Ground-state phase diagram of the hard-core lattice gas on the triangular lattice

The infinite triangular lattice consists of the integer points (x, y), with metric R² = x² + xy + y². Each site has an occupation n = 0 or 1, and H = Σ V nᵢnⱼ − Σ μ nᵢ, counting each pair once, with couplings labelled by symmetry class. No two particles may form a pair of class 1, 2, 3, 4, 5 or 6.

class | R² | example | pairs per site
1 | 1 | (0,0) to (1,0) | 3
2 | 3 | (0,0) to (1,1) | 3
3 | 4 | (0,0) to (2,0) | 3
4 | 7 | (0,0) to (2,1) | 6
5 | 9 | (0,0) to (3,0) | 3
6 | 12 | (0,0) to (2,2) | 3
7 | 13 | (0,0) to (3,1) | 6
9 | 19 | (0,0) to (3,2) | 6

Bound the ground-state energy per site, E₀, for all real V₇, V₉ and μ.

With spatial averages θ = ⟨n⟩ and P = ⟨nᵢnⱼ⟩, the energy per site is E = −μθ + 6V₇P₇ + 6V₉P₉. An inequality that holds in every state of a small cluster can be averaged over all the cluster's symmetry images. That makes it a linear constraint on these moments in any configuration, periodic or not. Below, a, b, c, … are the values on a cluster's sites, in order, and brackets give the classes of their pairs.

On the 18-site cluster a (0,−3), b (3,−3), c (0,−2), d (2,−2), e (0,−1), f (1,−1), g (−3,0), k (−2,0), l (−1,0), m (1,0), o (2,0), p (3,0), r (−1,1), s (0,1), t (−2,2), u (0,2), v (−3,3), w (0,3), add these lines, whose means follow the arrows:
  a + b + g + p + v + w → 6θ
  −(am + ar + bl + bs + ep + ev + fg + fw + gs + lw + mv + pr) → −12P₇
  −(ao + at + bk + bu + cp + cv + dg + dw + gu + kw + ov + pt) → −12P₉
Over 81 allowed states the least sum is 0, so L₁ = θ − 2P₇ − 2P₉ ≥ 0.
On the 21-site cluster a (1,−1), b (2,−1), c (3,−1), d (−1,0), e (0,0), f (1,0), g (2,0), k (3,0), l (−1,1), m (0,1), o (1,1), p (2,1), r (3,1), s (−2,2), t (−1,2), u (0,2), v (1,2), w (2,2), β (−1,3), γ (0,3), ζ (1,3), add:
  3(d + s) − 2(a + b + c + e + f + g + k + l + m + o + p + r + t + u + v + w + β + γ + ζ) → −32θ
  2(aw + aγ + bβ + bζ + ct + cγ + er + eζ + kl + kβ + lw + rt) − 3(bs + dp + dγ + ps) → 12P₇
  −3(cs + dw + dζ + ks) → −12P₉
  2(aζ + cβ + lr) − 3(dk + sw) → 0, in a further class 8, with R² = 16
Over 53 allowed states the least sum is −2, so L₂ = 1 − 16θ + 6P₇ − 6P₉ ≥ 0.

These, with the obvious P₇ ≥ 0 and P₉ ≥ 0, enclose a polytope with 4 vertices. As E is linear, its least value at a vertex bounds E₀ from below.

vertex | k with Lₖ = 0 | θ | P₇ | P₉ | E
I | 1 | 0 | 0 | 0 | 0
II | 1, 2 | 1/13 | 1/26 | 0 | (3V₇ − μ)/13
III | 2 | 1/16 | 0 | 0 | −μ/16
IV | 1, 2 | 1/19 | 0 | 1/38 | (3V₉ − μ)/19

Periodic structures realize these:
I: the empty lattice.
II: particles only where 3x − y ≡ 0 mod 13 (13-site √13×√13 cell).
III: particles only at (0,0), with periods (4,0), (0,4) (16-site 4×4 cell).
IV: particles only where 2x − 3y ≡ 0 mod 19 (19-site √19×√19 cell).

As all 4 are realized, the bound is always exact. A realized vertex is a ground state wherever no adjacent vertex (in brackets) is lower:
I: 3V₇ ≥ μ (II), μ ≤ 0 (III), 3V₉ ≥ μ (IV).
II: μ ≥ 3V₇ (I), μ ≥ 16V₇ (III), 13V₉ + 2μ ≥ 19V₇ (IV).
III: μ ≥ 0 (I), 16V₇ ≥ μ (II), 16V₉ + μ ≥ 0 (IV).
IV: μ ≥ 3V₉ (I), 19V₇ ≥ 13V₉ + 2μ (II), 16V₉ + μ ≤ 0 (III).

The last table starts from the box in which each moment has its own range, and admits the Lₖ by cluster size. It counts the region's vertices and those that a structure realizes. The searches whose results were kept took 0.2 s, with candidate clusters and inequalities already listed.

inequalities | vertices | realized | relative volume
none | 8 | 1 | 94800
up to 18 sites | 4 | 1 | 3950
up to 21 sites | 4 | 4 | 1.00